Cutting a C₁₄H₁₄ non-Kekulé diradical with one hexagon into fragments: lower bounds in the Hubbard model

The molecule is C₁₄H₁₄, with the SMILES [CH2]C(=C)C(=C)c1ccc(C([CH2])=C)cc1. Its 14 carbons, numbered in that order, have one π orbital each, and the 14 bonds are 1–2–3, 4–5, 6–7–8–9–10–11, 13–14, 2–4, 4–6, 6–14, 9–13 and 10–12. The Hamiltonian is H = −t Σ hᵢⱼ + U Σ nᵢ↑nᵢ↓, where hᵢⱼ = Σσ (c†ᵢσ cⱼσ + h.c.) hops along a bond. Here t = 1 and U = 3, so energies are in units of t.

We bound E₀, the lowest energy of this finite lattice model with 14 π electrons, using interacting pieces of at most six atoms.

Bounds are rounded outwards (lower ones down, upper ones up), unless marked “about”. Gaps and percentages come from the printed numbers.

From above, the best determinant found, with Sᶻ = 1, gives −8.102 and a matrix-product state of bond dimension 200 gives E₀ ≤ −9.360, with a hopping energy of −14.6. For a lower bound, put xᵢ = nᵢ − 1 and qᵢ = xᵢ²/2. Since Σxᵢ = 0, the on-site terms equal 3Σqᵢ. If H is cut into pieces, E₀ is at least the sum of their lowest eigenvalues, each taken over all electron numbers N and spins S (Anderson's bound).

Start with the bonds. Each term is shared equally among those of the 14 pieces that contain it. Like pieces share a row.

piece | how many | N, S | energy ≥
−h₁₂ + 3q₁ + q₂ | 5 | 2, 0 | −1.23607
−h₂₄ + q₂ + q₄ | 3 | 2, 0 | −1.56156
−h₆₇ + q₆ + (3/2)q₇ | 4 | 2, 0 | −1.47039
−h₇₈ + (3/2)(q₇ + q₈) | 2 | 2, 0 | −1.38601

So E₀ ≥ −5×1.23607 − 3×1.56156 − 4×1.47039 − 2×1.38601 = −19.51861. The pieces' ground states disagree: ⟨q₂⟩ is 0.138 in {1, 2} but 0.189 in {2, 4} (the symmetry-averaged trial state has 0.149). Moving a little of a term to the piece where it contributes the higher energy raises the sum.

The next table tunes the shares, then adds a free-electron piece that spans the whole graph (its minimum is −Σ|one-electron levels|), and then lets overlapping pieces trade terms Sᵢ·Sⱼ, xᵢxⱼ and longer hops that cancel in the sum. A piece that lies inside a larger one is dropped. A linking piece is a bond that those rings miss, with its neighbours if that makes at most six.

pieces | how many | atoms in each | equal | tuned | free piece | trades | gap/hopping energy | seconds
bonds | 14 | 2 | −19.519 | −19.405 | −14.223 | −14.223 | 33% | 1.6
stars (an atom and its neighbours) | 9 | 3–4 | −11.491 | −10.317 | −10.317 | −10.300 | 6.4% | 2.7
connected triples | 19 | 3 | −13.311 | −12.321 | −11.931 | −11.867 | 17% | 4.7
hexagons with linking pieces | 4 | 6 | −10.704 | −9.883 | −9.883 | −9.818 | 3.1% | 19
connected sets of four | 27 | 4 | −13.379 | −10.232 | −10.232 | −10.030 | 4.6% | 11
bonds with all their neighbours | 9 | 4–6 | −11.481 | −10.050 | −10.050 | −9.791 | 3.0% | 20

For the bonds with all their neighbours, the three steps remove 67%, 0% and 12% of the equal shares' gap. Without the free piece, the tuned bonds do worse than simply dropping U, which gives about −16.81.

Here is a whole certificate on the hexagons with linking pieces, with the shares from the column “tuned” rounded. A piece's slack is its mean in the trial state less its bound.

piece | copies | N, S | energy ≥ | slack
−(h₁₂ + h₂₃) − 0.7h₂₄ − 0.3h₄₅ − 0.2h₄₆ + 3(q₁ + q₃) + 3.1q₂ + 0.9q₄ + 0.6q₅ − 0.1q₆ | 1 | 6, 0 | −2.170 | 0.037
−0.3h₂₄ − 0.7h₄₅ − 0.8h₄₆ − 0.4(h₆₇ + h₆,₁₄) − 0.1q₂ + 2.1q₄ + 2.4q₅ + 2.3q₆ | 1 | tie, 4 to 8 electrons | −1.851 | 0.155
−0.6(h₆₇ + h₆,₁₄) − (h₇₈ + h₁₃,₁₄) − 0.7(h₈₉ + h₉,₁₃) + 0.8q₆ + 3(q₇ + q₈ + q₁₃ + q₁₄) + 1.1q₉ | 1 | 6, 0 | −3.447 | 0.229
−0.3(h₈₉ + h₉,₁₃) − (h₉,₁₀ + h₁₀,₁₁ + h₁₀,₁₂) + 1.9q₉ + 3(q₁₀ + q₁₁ + q₁₂) | 1 | tie, 5 to 7 electrons | −2.432 | 0.119

So E₀ ≥ −2.170 − 1.851 − 3.447 − 2.432 = −9.900. The slacks add up to 0.540, which is this certificate's gap, and 42% of that lies in the piece on {6, 7, 8, 9, 13, 14}. The best entry in the table of all the cuts gives −9.791 ≤ E₀ ≤ −9.360.